Casimir bounds for a Heisenberg magnet on an infinite decorated chain of five sites per cell

Site i has spin sᵢ and spin vector Sᵢ (ħ = 1). H is the sum of h over all shifts of the site numbers by multiples of 5. Enclose the ground-state energy per cell, e₀, for
  (a) h = S₁·S₅ + S₁·S₇ + S₂·S₃ + S₂·S₄ + S₃·S₅, with all spins 3/2
  (b) h = 3S₁·S₅ + 3S₁·S₇ + 2S₂·S₃ + S₂·S₄ + S₃·S₅, with all spins 1/2
  (c) h = S₁·S₅ + S₁·S₇ + 3S₂·S₃ + 3S₂·S₄ + 3S₃·S₅, with all spins 1/2
  (d) h = 3S₁·S₅ + 3S₁·S₇ + 3S₂·S₃ + 3S₂·S₄ + 2S₃·S₅, with all spins 1

Bounds are rounded outwards (lower ones down, upper ones up). Percentages come from the rounded numbers as printed.

(a) Giving each term its own lowest eigenvalue, e₀ ≥ −75/4. Larger blocks can do better, and the addition of angular momenta solves some of them. Translates of a term count as the same term.

If the spins of two groups of sites add up to p ≥ q, the scalar product of their spin vectors is at least −q(p + 1). Allowing stars (a site with some of its neighbours), write h as the sum of the left sides in
  S₇·(S₁ + S₈ + S₉) ≥ −(3/2)·(11/2) = −33/4
  S₅·(S₁ + S₃) ≥ −(3/2)·4 = −6
So e₀ ≥ −57/4 = −14.25.

For an upper bound, take the state, repeated every five sites, with
  S₁ + S₈ + S₉ (spin 9/2) and S₇ coupled to spin 3 up, with scalar product −33/4 and ⟨S₁ᶻ⟩ = ⟨S₈ᶻ⟩ = ⟨S₉ᶻ⟩ = 11/8, ⟨S₇ᶻ⟩ = −9/8
  S₅ᶻ = −3/2
In a group of sites at its largest spin p, Sᵢ acts as sᵢ/p times the group's spin, and an inner bond gives sᵢsⱼ. The moments follow from a rule: if spins p and q are coupled to total spin S with Sᶻ = S, the first has the mean z component [S(S+1) + p(p+1) − q(q+1)]/(2S + 2). A bond between separate factors of the state gives ⟨Sᵢᶻ⟩⟨Sⱼᶻ⟩. This gives ⟨h⟩ = (11/8)·(−3/2) − 11/4 − 11/4 − 11/4 + (11/8)·(−3/2) = −99/8 = −12.375.

Hence −14.25 ≤ e₀ ≤ −12.375, a gap of 15% of the trial energy's depth below the spectrum's mean (at 0).

(b) Term by term, e₀ ≥ −15/2.

Allowing stars, write h as the sum of the left sides in
  S₁·S₅ ≥ −(1/2)·(3/2) = −3/4
  S₁·(S₅ + S₇) ≥ −(1/2)·2 = −1
  S₇·(S₁ + S₈) ≥ −1
  S₇·(S₁ + S₈ + S₉) ≥ −(1/2)·(5/2) = −5/4
  S₅·(S₁ + S₃) ≥ −1
The shared terms add up: 1 + 1 + 1 = 3 for S₁·S₅, S₁·S₇; 1 + 1 = 2 for S₂·S₃. So e₀ ≥ −5.

For an upper bound, take the state, repeated every five sites, with
  S₅ + S₇ (spin 1) and S₁ + S₈ (spin 1) coupled to spin 0, with scalar product −2
  S₄ᶻ = 1/2
This gives ⟨h⟩ = 3·(−1/2) + 3·(−1/2) + 2·(−1/2) = −4.

Hence −5 ≤ e₀ ≤ −4, a gap of 25% of the trial energy's depth below the spectrum's mean (at 0).

(c) Term by term, e₀ ≥ −33/4.

Allowing stars, write h as the sum of the left sides in
  2S₃·S₅ ≥ −2·(1/2)·(3/2) = −3/2
  2S₂·(S₃ + S₄) ≥ −2·(1/2)·2 = −2
  S₇·(S₁ + S₈ + S₉) ≥ −5/4
  S₅·(S₁ + S₃) ≥ −1
Here 2 + 1 = 3 for S₃·S₅, S₂·S₃, S₂·S₄. So e₀ ≥ −23/4 = −5.75.

For an upper bound, take the state, repeated every five sites, with
  the singlets S₂·S₄ = S₃·S₅ = −3/4
  S₁ᶻ = 1/2
This gives ⟨h⟩ = 3·(−3/4) + 3·(−3/4) = −9/2 = −4.5.

Hence −5.75 ≤ e₀ ≤ −4.5, a gap of 28% of the trial energy's depth below the spectrum's mean (at 0).

(d) Term by term, e₀ ≥ −28.

Allowing stars, write h as the sum of the left sides in
  S₁·S₅ ≥ −1·2 = −2
  3S₇·(S₁ + S₈ + S₉) ≥ −3·1·4 = −12
  2S₅·(S₁ + S₃) ≥ −2·1·3 = −6
Here 1 + 2 = 3 for S₁·S₅. So e₀ ≥ −20.

For an upper bound, take the state, repeated every five sites, with
  S₁ + S₈ + S₉ (spin 3) and S₇ coupled to spin 2 up, with scalar product −4 and ⟨S₁ᶻ⟩ = ⟨S₈ᶻ⟩ = ⟨S₉ᶻ⟩ = 8/9, ⟨S₇ᶻ⟩ = −2/3
  S₅ᶻ = −1
This gives ⟨h⟩ = 3·(8/9)·(−1) + 3·(−4/3) + 3·(−4/3) + 3·(−4/3) + 2·(8/9)·(−1) = −148/9 ≤ −16.4444.

Hence −20 ≤ e₀ ≤ −16.4444, a gap of 22% of the trial energy's depth below the spectrum's mean (at 0).